A spin glass with local fields on the square tube, repeating every 20 sites

The infinite square tube consists of the integer points (x, y, z) with y and z each 0 or 1, with metric R² = x² + y² + z². Spins σ = ±1 have H = −Σ J σσ′ − Σ η σ, with bonds on the pairs at R² = 1. The couplings have period (5,0,0). A cell's sites are a (0,0,0), b (1,0,0), c (2,0,0), d (3,0,0), e (4,0,0), f (0,1,0), g (1,1,0), h (2,1,0), i (3,1,0), j (4,1,0), k (0,0,1), l (1,0,1), m (2,0,1), n (3,0,1), o (4,0,1), p (0,1,1), q (1,1,1), r (2,1,1), s (3,1,1), t (4,1,1). Two letters name a bond, which may cross into the next cell. Unless listed, J = 1 and η = 0.

Sample 1: J = −1 on bc, bl, cm, ej, eo, gq, ij, is, kl, lq, mr, no; η = −1 on a, d, p; η = 1 on m, s; η = −2 on c; η = 2 on n, r, t.
Sample 2: J = −1 on ae, pt; η = 1 on l, o; η = −2 on e.
Sample 3: J = −1 on ch, fj, fp, is, ns, ot; η = 1 on g, h, p, r; η = −2 on m; η = 2 on f, l.
Sample 4: J = −1 on dn, pt, rs; η = 1 on g, o; η = −2 on b; η = 2 on i.

Bound each sample's ground-state energy per cell, E₀, over all configurations of the infinite lattice.

Per cell, E = −S + 2W, where S is the sum of the strengths |J| and |η|, and W is that sum over the broken (positive) terms. A loop with a negative product of J, or a path [a…b] with a negative product of J and its two end fields, must break one of these terms. If such loops and paths are weighted so that those through each term add to at most its strength, their total weight is at most W. Those tried here repeat no letter, paths have at most 6 terms, and loops must close in the infinite lattice.

Sample 1 has S = 53. Its shortest candidates have 3 terms ([dn], [mr], [pt]), and the best weights give W ≥ 3. Breaking dn, mr, pt in every cell would pay for these, but gives aeok no break. Allowing up to 4, 5 terms (26, 63 candidates) gives 8, 10.
The certificate puts weight 1 on [dn], [pt], aeok, bchg, fgqp, hisr, nots, [cmr], [afjt], [mlqr]. So E₀ ≥ −53 + 2·10 = −33.
Setting σ = +1 only on j, l, m, n, o, q, r, s, t breaks bc, dn, fj, hr, ko, lq, mr, no, pq, pt, so W = 10 and E₀ = −33. The shortest loops and paths proved 30% of W. A ground state can break terms with spare strength only at zero density, and here these are ab, bl, cd, de, di, ej, ij, kl, kp, mn, c, n, s.

Sample 2 has S = 44. Its shortest candidate has 3 terms ([eo]), and the best weights give W ≥ 1. Breaking eo in every cell would pay for it, but gives aejf no break. Allowing up to 4, 5, 6 terms (5, 8, 32 candidates) gives 3, 3, 4.
The certificate puts weight 1 on [eo], aejf, kotp, [edcml]. So E₀ ≥ −44 + 2·4 = −36.
Setting σ = +1 on the whole cell breaks ae, pt, e (a single letter is a field), so W = 4 and E₀ = −36. The shortest loops and paths proved 25% of W.

Sample 3 has S = 50. Its shortest candidates have 3 terms ([fp], [lm], [mr]), and the best weights give W ≥ 3. Breaking fp, lm, mr in every cell would pay for these, but gives aejf no break. Allowing up to 4, 5 terms (16, 39 candidates) gives 7, 8.
The certificate puts weight 1 on [fp], [lm], aejf, cdih, ijts, kotp, mnsr, [gbcm]. So E₀ ≥ −50 + 2·8 = −34.
Setting σ = +1 on the whole cell breaks ch, fj, fp, is, ns, ot, m, so W = 8 and E₀ = −34. The shortest loops and paths proved 38% of W. Strength is spare on ab, ak, bl, de, dn, eo, fg, gh, gq, hr, kl, lq, no, pq, qr, f, h, l, r.

Sample 4 has S = 46. Its shortest candidate has 3 terms ([bg]), and the best weights give W ≥ 1. Breaking bg in every cell would pay for it, but gives cdnm no break. Allowing up to 4, 5 terms (8, 18 candidates) gives 4, 5.
The certificate puts weight 1 on [bg], deon, fjtp, hisr, [bako]. So E₀ ≥ −46 + 2·5 = −36.
Setting σ = +1 on the whole cell breaks dn, pt, rs, b, so W = 5 and E₀ = −36. The shortest loops and paths proved 20% of W.

All this took 0.3 s, with the cell's loops and paths already listed.